Testing twelve moments of five fermion modes

The c are fermion operators, and n = c†c. Does any state have these means?
  (a) ⟨n₁⟩ = 0.5, ⟨n₃⟩ = 0.3, ⟨n₄⟩ = 0.5, ⟨n₅⟩ = 0.45, ⟨n₁n₃⟩ = 0.25, ⟨n₁n₅⟩ = 0.3, ⟨n₂n₄⟩ = 0, ⟨c†₁c₅⟩ = 0.15, ⟨n₁c†₂c₄⟩ = −0.1, ⟨n₃c†₁c₅⟩ = −0.1, ⟨n₃c†₂c₄⟩ = 0, ⟨c†₁c†₄c₅c₂⟩ = −0.1
  (b) ⟨n₁⟩ = 0.3, ⟨n₃⟩ = 0.2, ⟨n₄⟩ = 0.2, ⟨n₅⟩ = 0.75, ⟨n₁n₃⟩ = 0.05, ⟨n₁n₅⟩ = 0.3, ⟨n₂n₄⟩ = 0.05, ⟨c†₁c₅⟩ = 0, ⟨n₁c†₂c₄⟩ = 0.2, ⟨n₃c†₁c₅⟩ = −0.05, ⟨n₃c†₂c₄⟩ = −0.05, ⟨c†₁c†₄c₅c₂⟩ = 0.15
  (c) ⟨n₁⟩ = 0.76, ⟨n₃⟩ = 0.36, ⟨n₄⟩ = 0.76, ⟨n₅⟩ = 0.88, ⟨n₁n₃⟩ = 0.12, ⟨n₁n₅⟩ = 0.68, ⟨n₂n₄⟩ = 0.04, ⟨c†₁c₅⟩ = 0.12, ⟨n₁c†₂c₄⟩ = −0.04, ⟨n₃c†₁c₅⟩ = 0.12, ⟨n₃c†₂c₄⟩ = −0.12, ⟨c†₁c†₄c₅c₂⟩ = 0.08
  (d) ⟨n₁⟩ = 0.78, ⟨n₃⟩ = 0.76, ⟨n₄⟩ = 0.52, ⟨n₅⟩ = 0.64, ⟨n₁n₃⟩ = 0.62, ⟨n₁n₅⟩ = 0.5, ⟨n₂n₄⟩ = 0.24, ⟨c†₁c₅⟩ = −0.02, ⟨n₁c†₂c₄⟩ = −0.1, ⟨n₃c†₁c₅⟩ = 0, ⟨n₃c†₂c₄⟩ = 0.32, ⟨c†₁c†₄c₅c₂⟩ = 0

(a) For A = x₁·n₁ + x₂·c†₁c₅ + x₃·c†₂c₄ + x₄·n₃ with real x, every state has ⟨A†A⟩ = xᵀMx ≥ 0 (the G condition). Here Mᵢⱼ is the real part of ⟨Oᵢ†Oⱼ⟩, for the operators O in A. The given means are real, so the adjoint of each operator has the same mean:
  M₁₁ = ⟨n₁⟩; M₁₂ = ⟨c†₁c₅⟩; M₁₃ = ⟨n₁c†₂c₄⟩; M₁₄ = ⟨n₁n₃⟩
  M₂₂ = ⟨n₅⟩ − ⟨n₁n₅⟩; M₂₃ = −⟨c†₁c†₄c₅c₂⟩; M₂₄ = ⟨n₃c†₁c₅⟩
  M₃₃ = ⟨n₄⟩ − ⟨n₂n₄⟩; M₃₄ = ⟨n₃c†₂c₄⟩
  M₄₄ = ⟨n₃⟩
With the given numbers, M = [[0.5, 0.15, −0.1, 0.25], [0.15, 0.15, 0.1, −0.1], [−0.1, 0.1, 0.5, 0], [0.25, −0.1, 0, 0.3]]. No principal 2 × 2 minor is negative. Completing squares,
  20xᵀMx = (2/5)(−x₁ + x₂ + 5x₃)² + (1/6)(5x₁ − 2x₂ + 6x₄)² + (1/435)(76x₁ + 29x₂)² − (455/58)x₁².

The squared forms are independent, so a negative coefficient makes xᵀMx negative for some x, and no state has these means. For example, A = n₁ − n₃ − c†₁c₅ demands ⟨n₁⟩ + ⟨n₃⟩ + ⟨n₅⟩ − 2⟨c†₁c₅⟩ − 2⟨n₁n₃⟩ − ⟨n₁n₅⟩ + 2⟨n₃c†₁c₅⟩ ≥ 0, but 0.5 + 0.3 + 0.45 − 2·0.15 − 2·0.25 − 0.3 + 2·(−0.1) = −0.05.

(b) With the given numbers, M = [[0.3, 0, 0.2, 0.05], [0, 0.45, −0.15, −0.05], [0.2, −0.15, 0.15, −0.05], [0.05, −0.05, −0.05, 0.2]]. Completing squares,
  20xᵀMx = (1/6)(6x₁ + 4x₃ + x₄)² + (1/3)(−9x₂ + x₃ − 5x₄)² − (2/9)(9x₂ + 8x₄)² + (175/18)x₄².

No state has these means: A = n₁ − n₃ − c†₁c₅ − 2c†₂c₄ demands ⟨n₁⟩ + ⟨n₃⟩ + 4⟨n₄⟩ + ⟨n₅⟩ − 2⟨c†₁c₅⟩ − 2⟨n₁n₃⟩ − ⟨n₁n₅⟩ − 4⟨n₂n₄⟩ − 4⟨n₁c†₂c₄⟩ + 2⟨n₃c†₁c₅⟩ + 4⟨n₃c†₂c₄⟩ − 4⟨c†₁c†₄c₅c₂⟩ ≥ 0, but 0.3 + 0.2 + 4·0.2 + 0.75 − 2·0.05 − 0.3 − 4·0.05 − 4·0.2 + 2·(−0.05) + 4·(−0.05) − 4·0.15 = −0.25.

(c) With the given numbers, M = [[0.76, 0.12, −0.04, 0.12], [0.12, 0.2, −0.08, 0.12], [−0.04, −0.08, 0.72, −0.12], [0.12, 0.12, −0.12, 0.36]]. Completing squares,
  25xᵀMx = (x₁ + x₂ − x₃ + 3x₄)² + (2/9)(9x₁ + x₂)² + (1/17)(−x₂ + 17x₃)² + (569/153)x₂².

No square has a negative coefficient, which proves nothing by itself. But the means are those of |11100⟩ + |10110⟩ − |10101⟩ + 4|10011⟩ + |01110⟩ + 2|01101⟩ + |00111⟩ (created in the order of the modes), of squared norm 25.

(d) With the given numbers, M = [[0.78, −0.02, −0.1, 0.62], [−0.02, 0.14, 0, 0], [−0.1, 0, 0.28, 0.32], [0.62, 0, 0.32, 0.76]]. Completing squares,
  50xᵀMx = (1/7)(−x₁ + 7x₂)² + (1/14)(−5x₁ + 14x₃ + 16x₄)² + (1/966)(257x₁ + 138x₄)² − (15119/483)x₁².

No state has these means: A = n₁ − n₃ + c†₂c₄ demands ⟨n₁⟩ + ⟨n₃⟩ + ⟨n₄⟩ − 2⟨n₁n₃⟩ − ⟨n₂n₄⟩ + 2⟨n₁c†₂c₄⟩ − 2⟨n₃c†₂c₄⟩ ≥ 0, but 0.78 + 0.76 + 0.52 − 2·0.62 − 0.24 + 2·(−0.1) − 2·0.32 = −0.26.